Lowest level of a polyomino of 19 squares with attractive walls

· A B C · ·
· D E F G H
I J K L M ·
N O P Q R ·
S · · · · ·

In the union of these 19 unit squares, a particle has the energy ∫|∇ψ|² + ∮αψ², so that ∂ψ/∂n + αψ = 0 on the boundary. Here α = −0.5 on every wall. Bound the lowest eigenvalue λ, in the continuum. How does λ respond to a change of one wall?

Bounds are rounded outwards (lower ones down, upper ones up). Gaps come from the printed bounds.

A constant ψ gives λ ≤ (−0.5×22)/19 = −11/19. Along a straight run of squares, the energy per unit probability is at least the lowest level of an interval with the same length and end coefficients.

direction | runs | length | α at the ends | level ≥
along x | ABC | 3 | −0.5, −0.5 | −0.436
along x | DEFGH, IJKLM, NOPQR | 5 | −0.5, −0.5 | −0.318
along x | S | 1 | −0.5, −0.5 | −1.090
along y | ADJO, BEKP, CFLQ | 4 | −0.5, −0.5 | −0.360
along y | GMR, INS | 3 | −0.5, −0.5 | −0.436
along y | H | 1 | −0.5, −0.5 | −1.090

No square's two runs are cheaper than S's, so slicing gives λ ≥ −1.526.

From above, try a piecewise bilinear ψ with these corner values:

 ·  2  1  1  2  ·  ·
 ·  1  1  1  1  3  5
 5  2  1  1  1  2  5
 5  3  2  1  1  1  ·
10  7  3  1  1  2  ·
17 17  ·  ·  ·  ·  ·

Summed over A to S, ∫|∇ψ|² = (4 + 0 + 4 + 4 + 0 + 0 + 16 + 40 + 40 + 12 + 4 + 0 + 4 + 160 + 84 + 16 + 0 + 4 + 456)/6 = 424/3 and ∫ψ² = (58 + 36 + 58 + 58 + 36 + 36 + 118 + 526 + 526 + 150 + 58 + 36 + 58 + 1486 + 546 + 118 + 36 + 58 + 6078)/36 = 2519/9. The integral of ψ² is 834 where α = −0.5. So λ ≤ −2481/2519 ≤ −0.9849.

Hersch's method gives each shared edge its own number p, and adds p∫ψ² over that edge to the energy on one side and −p∫ψ² on the other, which changes nothing in total. Each square then separates into intervals with these Robin coefficients at their ends (α at walls), and λ is at least the lowest square's level. The table gives each interval's two coefficients and its ground state, with rounded constants and coordinates measured within the square, and adds up the exact levels, each rounded down.

square | x ends: ground state | y ends: ground state | level ≥
A | (−0.5, 0.32): cosh(0.601(1−x) + 0.59) | (−0.18, −0.5): cosh(0.868y − 0.21) | −0.362 − 0.753 = −1.115
B | (−0.32, −0.14): cosh(0.698(1−x) − 0.20) | (−0.03, −0.5): cosh(0.788y − 0.038) | −0.488 − 0.621 = −1.109
C | (0.14, −0.5): cosh(0.698x + 0.20) | (−0.03, −0.5): cosh(0.788y − 0.038) | −0.487 − 0.621 = −1.108
D | (−0.5, 0.6): sinh(0.440(1−x) + 0.94) | (−0.78, 0.18): cosh(0.955(1−y) + 0.19) | −0.194 − 0.913 = −1.107
E | (−0.6, 0.05): cosh(0.839(1−x) + 0.060) | (−0.38, 0.03): cosh(0.639(1−y) + 0.047) | −0.704 − 0.408 = −1.112
F | (−0.05, −0.87): cosh(1.11x − 0.045) | (0.09, 0.03): cos(0.343y − 0.26) | −1.225 + 0.117 = −1.108
G | (0.87, −0.95): cosh(0.964x + 1.5) | (0.62, −0.5): sinh(0.428y + 0.85) | −0.930 − 0.183 = −1.113
H | (0.95, −0.5): sinh(0.147x + 0.16) | (−0.5, −0.5): cosh(1.04y − 0.52) | −0.022 − 1.090 = −1.112
I | (−0.5, 0.97): sinh(0.114(1−x) + 0.12) | (−0.51, −0.5): cosh(1.05(1−y) − 0.52) | −0.013 − 1.102 = −1.115
J | (−0.97, 0.77): cosh(1.01(1−x) + 1.0) | (−0.5, 0.78): sinh(0.317(1−y) + 0.43) | −1.011 − 0.101 = −1.112
K | (−0.77, 0.32): cosh(0.901(1−x) + 0.37) | (−0.48, 0.38): cosh(0.540(1−y) + 0.87) | −0.813 − 0.292 = −1.105
L | (−0.32, −0.39): cosh(0.869x − 0.39) | (−0.25, −0.09): cosh(0.598(1−y) − 0.15) | −0.756 − 0.358 = −1.114
M | (0.39, −0.5): cosh(0.562x + 0.85) | (−0.03, −0.62): cosh(0.892y − 0.034) | −0.317 − 0.796 = −1.113
N | (−0.5, 0.91): sinh(0.199(1−x) + 0.22) | (−0.95, 0.51): cosh(1.04(1−y) + 0.54) | −0.040 − 1.072 = −1.112
O | (−0.91, 0.84): cosh(0.924(1−x) + 1.5) | (−0.5, 0.5): exp(−0.5y) | −0.854 − 0.250 = −1.104
P | (−0.84, 0.53): cosh(0.915(1−x) + 0.66) | (−0.5, 0.48): cosh(0.512(1−y) + 1.7) | −0.838 − 0.262 = −1.100
Q | (−0.53, −0.08): cosh(0.839(1−x) − 0.096) | (−0.5, 0.25): cosh(0.639(1−y) + 0.41) | −0.705 − 0.409 = −1.114
R | (0.08, −0.5): cosh(0.729x + 0.11) | (−0.5, 0.03): cosh(0.756(1−y) + 0.040) | −0.532 − 0.572 = −1.104
S | (−0.5, −0.5): cosh(1.04x − 0.52) | (−0.5, 0.95): sinh(0.147(1−y) + 0.16) | −1.090 − 0.022 = −1.112

Hence λ ≥ −1.115, set by A and I. Subdividing tightens this. Each row below uses the optimal p on its grid for the lower bound, and Rayleigh–Ritz with piecewise biquadratic functions for the upper one. Graded parts grow as 1:3:5:… from both ends.

parts per side | numbers p | functions | lower | upper | gap/(−upper) | time
1 | 27 | 99 | −1.111 | −1.078 | 3.1% | 9 ms
2 equal | 130 | 349 | −1.097 | −1.082 | 1.4% | 20 ms
4 graded | 564 | 1305 | −1.0885 | −1.0847 | 0.35% | 50 ms
8 graded | 2344 | 5041 | −1.08612 | −1.08512 | 0.092% | 0.3 s
16 graded | 9552 | 19809 | −1.08544 | −1.08518 | 0.024% | 1.2 s

With a single wall changed, the same two methods give these enclosures of λ, for seven of the twelve walls.

wall | α | lower | upper
left of AD | −0.5 → 0 | −1.083 | −1.081
bottom of OPQR | −0.5 → 0 | −1.055 | −1.053
right of C | −0.5 → 0 | −1.085 | −1.084
right of S | −0.5 → 0 | −1.046 | −1.045
right of H | −0.5 → 0 | −1.084 | −1.083
right of MR | −0.5 → 0 | −1.084 | −1.083
left of INS | −0.5 → 0 | −1.046 | −1.044